Magnetization steps of spins 1/2 on a polyhedron of 20 triangles and 4 quadrilaterals

All 16 sites have spin s = 1/2. H = Σ J Sᵢ·Sⱼ over 38 bonds:
J = 1 on the path 1–2–…–16, 1–3, 1–6, 2–6, 2–8, 2–13, 3–5, 3–12, 3–13, 4–6, 5–7, 5–12, 6–8, 7–9, 7–11, 8–14, 9–11, 9–14, 9–16, 10–15, 11–15, 12–15, 13–15, 14–16
Bound the lowest energy E(S) of each total spin. With M the total Sᶻ, which M are provably the ground state's in H − hM?

Bounds on E(S) are rounded outwards (lower ones down, upper ones up). Gaps, steps and percentages come from the printed numbers.

The polarized state has E(8) = 38×0.25 = 9.5. A magnon Σ uᵢS⁻ᵢ lowers this by ε if εuᵢ = Σⱼ J sⱼ(uᵢ − uⱼ). Here Σⱼ J sⱼ is 1.5 on {1,4,10,16}, 2.5 on {2,5,7,8,11,12,13,14} and 3 on {3,6,9,15}, which leads to ε(ε − 2)(ε − 3)²(ε − 4)(ε² − 4ε + 7/2)(ε² − 5ε + 9/2)(ε² − 5ε + 5)(ε² − 5ε + 11/2)(ε³ − 7ε² + (27/2)ε − 11/2) = 0. The largest ε is 4. Magnons are bosons whose hard cores and SᶻSᶻ repulsion (J > 0) only raise the energy, so E(8 − k) ≥ 9.5 − 4k, and ε is the saturation field. A mode with this ε has u = 1 on {1,2,4,5,7,8,10…14,16} and −3 on {3,6,9,15}.

For S = 4, split H − (7/2)M into solvable pieces and their symmetry images, whose minima add up to a lower bound. S(A) sums the spins on the sites A, and a ⊗ b → c gives the sizes of two spins and of their sum. M′ is a piece's own M:
  (1/3) S₁·S₂ − (1/3)M′ is least at 1/2 ⊗ 1/2 → 0: (1/3)×(−3/4) − (1/3)×0 = −1/4; likewise S₄·S₅, S₁₀·S₁₁ and S₁₄·S₁₆
  (1/6) S₂·S(1,8) − (1/4)M′ is least at 1/2 ⊗ 1 → 1/2: (1/6)×(−1) − (1/4)×(1/2) = −7/24 [8 images]
  (1/2) S₃·S(1,4) − (3/4)M′ is least at 1/2 ⊗ 1 → 1/2: (1/2)×(−1) − (3/4)×(1/2) = −7/8; likewise S₆·S(1,4), S₉·S(10,16) and S₁₅·S(10,16)
  (1/12) S(1,2,3)² − (1/4)M′ is least at spin 1/2: (1/12)×(3/4) − (1/4)×(1/2) = −1/16 [8 images]
  (1/4) S(2,3,13)² − (5/12)M′ is least at spin 1/2: (1/4)×(3/4) − (5/12)×(1/2) = −1/48 [8 images]
  (1/4) S(3,12,13)² − (3/4)M′ is least at spin 1/2: (1/4)×(3/4) − (3/4)×(1/2) = −3/16; likewise S(6,7,8)², S(7,8,9)² and S(12,13,15)²
  (1/3) S(2,14)·S(8,13) − (2/3)M′ is least at 1 ⊗ 1 → 1: (1/3)×(−1) − (2/3)×1 = −1; likewise S(5,11)·S(7,12)
  (1/3) S(3,6)·S(1,2,4,5) − (2/3)M′ is least at 1 ⊗ 2 → 1: (1/3)×(−3) − (2/3)×1 = −5/3; likewise S(9,15)·S(10,11,14,16)
Bonds in several pieces get their full J: 1/3 + 4×1/6 = 1 on 1–2; 1/2 + 1/3 + 1/6 = 1 on 1–3, 2–3, 2–8; 2×1/2 = 1 on 3–12, 7–8 (and bonds equivalent by symmetry). The pieces' fields total 2×3/4 + 2/3 + 1/3 + 4×1/4 = 7/2 on 1, 4, 10, 16; 2×2/3 + 2×5/12 + 1/3 + 4×1/4 = 7/2 on 2, 5, 11, 14; 2×3/4 + 2/3 + 2×5/12 + 2×1/4 = 7/2 on 3, 6, 7, 8, 9, 12, 13, 15. Subtract the squares' s(s+1) terms, 33/4. The sum is −4×1/4 − 8×7/24 − 4×7/8 − 8×1/16 − 8×1/48 − 4×3/16 − 2×1 − 2×5/3 − 33/4 = −131/6, so at M = S, E(S) ≥ −131/6 + (7/2)S.

A moment bound minimizes ⟨H⟩ requiring only ⟨O†O⟩ ≥ 0 for spin polynomials O of a given degree, and that S² acts as S(S+1) in the moments used. From degree 2 it also uses two facts about a sector's lowest state: ⟨[H, Sᵢ·Sⱼ×Sₖ]⟩ = 0, and ⟨[O, [H, O]]⟩ ≥ 0 for O = Σ c Sᵢ·Sⱼ. At S = 4 the sizes are 26 (<0.1 s) and 814 (3 s) moments. Certified bounds on E(S), with the pieces retuned for each S:
S | multiplets | magnons ≥ | pieces ≥ | degree 1 ≥ | degree 2 ≥ | trial ≤
7 | 15 | 5.500 | 5.125 | −5.501 | 5.385 | 5.500
6 | 104 | 1.500 | 0.750 | −8.848 | 1.494 | 1.617
5 | 440 | −2.500 | −3.625 | −11.403 | −1.887 | −1.670
4 | 1260 | −6.500 | −7.834 | −13.333 | −4.666 | −4.591
3 | 2548 | −10.500 | −10.000 | −14.670 | −6.588 | −6.324
2 | 3640 | −14.500 | −10.500 | −15.449 | −7.904 | −7.576
1 | 3432 | −18.500 | −11.000 | −15.692 | −8.657 | −8.278
0 | 1430 | −22.500 | −11.500 | −15.145 | −8.894 | −8.729

Relative to the spectrum's width, about 9.5 + 8.729 = 18.229, the worst gaps to the trial energies are 76% for magnons (at S = 0), 20% for pieces (at S = 3), 60% for degree 1 (at S = 7) and 2.1% for degree 2 (at S = 1).

M = S is lowest wherever its trial energy − hS is below the lower bound − hS′ of every other spin S′. That proves these steps below saturation:
  M = 0 between h = 0 and −8.657 + 8.729 = 0.072
  M = 3 between h = −6.324 + 7.904 = 1.58 and −4.666 + 6.324 = 1.658
  M = 4 between h = −4.591 + 6.588 = 1.997 and −1.887 + 4.591 = 2.704
  M = 5 between h = −1.67 + 4.666 = 2.996 and 1.5 + 1.67 = 3.17
  M = 6 between h = 1.617 + 1.887 = 3.504 and 5.5 − 1.617 = 3.883
The widest of these, at 1/2 of the full M, spans 18% of the saturation field. The table leaves M = 1, 2 and 7 undecided.